Bounds on the magnetization of the extended Hubbard model on a chain with four-rings and six sites per cell at n = 1

Spin-½ electrons move on an infinite one-dimensional lattice with sites A, B, C, D, E and F in each cell. Each cell's bonds, with the far end's cell offset in brackets, are of four types:
  α: A–B, D–F
  β: A–E, B–C, C–D, E–F
  γ: C–E
  δ: C–E(1)
Coordination numbers are 2 for A, B, D and F, and 4 for C and E.

  H = Σ_bonds [−t T_ij + V q_i q_j] + Σ_sites (U/2) q_i²,

with T_ij = Σ_σ (c†_iσ c_jσ + h.c.) and q_i = n_i − 1. Here t = 1, V = 1 and U = 6. There is n = 1 electron per site. Let m be twice the total Sᶻ per site, and e(m) the lowest energy per site at that m. How large can m be in a ground state, with and without a field term −b m?

Bounds are rounded outwards (lower ones down, upper ones up), the lines' intercepts down and trial values Φ up; a tiny safety margin can shift even round values. Percentages come from the printed numbers, and the percentage of saturation is rounded up.

Lower bounds come from Anderson's argument. In a symmetry-averaged state equivalent terms have equal means, so one cell of H − 2bSᶻ has the same mean as any cluster operator h with the same total coefficient for each type of term. That mean is at least the lowest level of h over all particle numbers, or the sum of these if several clusters share h. The equivalent sites are A ~ B ~ D ~ F and C ~ E. The coefficients are optimized on the sites A0 B0 C0 E0 (I) and B0 C0 D0 E1 (II), and then on C0 A1 B1 C1 D1 E1 F1 E2, in 6 s a point. Sites are named by position, so B1 is site B of cell 1. Upper bounds are from matrix-product states of bond dimension up to 56. The gap between the two is given relative to the energy 0.5532 that the lowest trial state gains over uncorrelated sites, filled at random so as to minimize just the on-site terms. These have energy 0.

At m = 1/6, with sites numbered from 1 as listed, the coefficients on four sites, at b = 0.16, round to
  h on I = −2 T_12 − 3.08(T_14 + T_23)/2 − T_34 + 11.7(q_1² + q_2²)/2 + 2.05(q_3² + q_4²)/2 + 2 q_1 q_2 + 1.74(q_1 q_4 + q_2 q_3)/2 + q_3 q_4 − 1.3(Sᶻ_1 + Sᶻ_2)/2 − 0.34(Sᶻ_3 + Sᶻ_4)/2.
  h on II = −0.92(T_12 + T_23)/2 − T_24 + 0.3(q_1² + q_3²)/2 + 3.37 q_2² + 0.58 q_4² + 2.26(q_1 q_2 + q_2 q_3)/2 + q_2 q_4 + 0.02(Sᶻ_1 + Sᶻ_3)/2 − 0.22 Sᶻ_2 − 0.08 Sᶻ_4.
With 0, 1, 2, … electrons the lowest levels are about 18.49, 7.12, 0.36, −2.23, −3.396, −2.23, 0.36, 7.12, 18.49 on I; 7.51, 0.51, −1.290, −1.24, −1.299, −1.24, −1.290, 0.51, 7.51 on II. The proved minima give e ≥ [−3.3960 − 1.2991 + 0.16]/6 ≥ −0.7559. A separate certificate, not shown, has less rounded coefficients, and its own minima over all particle numbers give −0.7540.

At m = 5/6, the coefficients on four sites, at b = 1.73, round to
  h on I = −2 T_12 − 3.36(T_14 + T_23)/2 − T_34 + 9.22(q_1² + q_2²)/2 + 3.04(q_3² + q_4²)/2 + 2 q_1 q_2 − 2.34(q_1 q_4 + q_2 q_3)/2 + q_3 q_4 − 12.32(Sᶻ_1 + Sᶻ_2)/2 − 4.09(Sᶻ_3 + Sᶻ_4)/2.
  h on II = −0.64(T_12 + T_23)/2 − T_24 + 2.78(q_1² + q_3²)/2 + 3.34 q_2² − 0.38 q_4² + 6.34(q_1 q_2 + q_2 q_3)/2 + q_2 q_4 − 1.52(Sᶻ_1 + Sᶻ_3)/2 − 1.56 Sᶻ_2 − 1.27 Sᶻ_4.
The levels are about 12.92, 2.02, −3.33, −7.26, −8.206, −7.26, −3.33, 2.02, 12.92 on I; 13.08, 1.49, −2.163, −2.170, −2.175, −2.170, −2.163, 1.49, 13.08 on II. The proved minima give e ≥ [−8.2062 − 2.1751 + 1.73 × 5]/6 ≥ −0.2886. A separate certificate with less rounded coefficients gives −0.2881.

The table's other lower bounds, including all those on 8 sites, come from separate certificates that are not shown. Unless stated otherwise, what follows uses the better lower bound in each row. Full polarization is m = 1. Each certificate holds at every m, as a line of slope b below e(m).
m | lower bound, 4 sites | lower bound, 8 sites | upper bound | gap | the better bound's line
0 | −0.7785 | −0.5761 | −0.5532 | 4.1% | −0.5761 + 0.001m
1/6 | −0.7540 | −0.5525 | −0.5303 | 4.0% | −0.5849 + 0.194m
1/3 | −0.7242 | −0.5073 | −0.4876 | 3.6% | −0.623 + 0.347m
1/2 | −0.6879 | −0.4467 | −0.4210 | 4.6% | −0.6367 + 0.38m
2/3 | −0.5761 | −0.3674 | −0.3433 | 4.4% | −0.8228 + 0.683m
5/6 | −0.2881 | −0.2089 | −0.1899 | 3.4% | −1.2531 + 1.253m
The fully polarized state is a single product state, with e(1) = 0 exactly.

Without a field, no line may lie above a trial energy at the ground state's m. Here the state with m = 0 reaches −0.5532, so m ≤ (−0.5532 + 0.5849)/0.194 ≤ 0.17. That is 17% of saturation at most. By convexity and spin reversal e(0) is the minimum, so full polarization costs at least 0.0000 + 0.5532 = 0.5532 and at most 0.0000 + 0.5761 = 0.5761 per site. To beat the state with m = 5/6, saturation needs b ≥ (0.0000 + 0.1899)/(1/6) ≥ 1.139.

In a field, m minimizes e − bm. A line a + sm and a trial value Φ of e − bm then require a + (s − b)m ≤ Φ.
  At b = 0.3 the state with m = 1/3 reaches −0.5876, so m ≥ (−0.5876 + 0.5761)/(0.001 − 0.3) ≥ 0.03 and m ≤ (−0.5876 + 0.6367)/(0.38 − 0.3) ≤ 0.62.
  At b = 0.5 the state with m = 2/3 reaches −0.6766, so m ≥ (−0.6766 + 0.6230)/(0.347 − 0.5) ≥ 0.35 and m ≤ (−0.6766 + 1.2531)/(1.253 − 0.5) ≤ 0.77.
  At b = 0.8 the state with m = 2/3 reaches −0.8766, so m ≥ (−0.8766 + 0.6367)/(0.38 − 0.8) ≥ 0.57 and m ≤ (−0.8766 + 1.2531)/(1.253 − 0.8) ≤ 0.84.
  At b = 1 the state with m = 5/6 reaches −1.0232, so m ≥ (−1.0232 + 0.8228)/(0.683 − 1) ≥ 0.63 and m ≤ (−1.0232 + 1.2531)/(1.253 − 1) ≤ 0.91.

Convexity also brackets the field that holds a given m between chords (lower limits under 0.01 are left out):
  m = 1/6: b ≤ (−0.4876 + 0.5525)/(1/6) ≤ 0.39
  m = 1/3: b ≥ (−0.5073 + 0.5303)/(1/6) ≥ 0.13 and b ≤ (−0.3433 + 0.5073)/(1/3) ≤ 0.50
  m = 1/2: b ≥ (−0.4467 + 0.5303)/(1/3) ≥ 0.25 and b ≤ (−0.3433 + 0.4467)/(1/6) ≤ 0.63
  m = 2/3: b ≥ (−0.3674 + 0.4876)/(1/3) ≥ 0.36 and b ≤ (−0.1899 + 0.3674)/(1/6) ≤ 1.07
  m = 5/6: b ≥ (−0.2089 + 0.3433)/(1/6) ≥ 0.80 and b ≤ (0.0000 + 0.2089)/(1/6) ≤ 1.26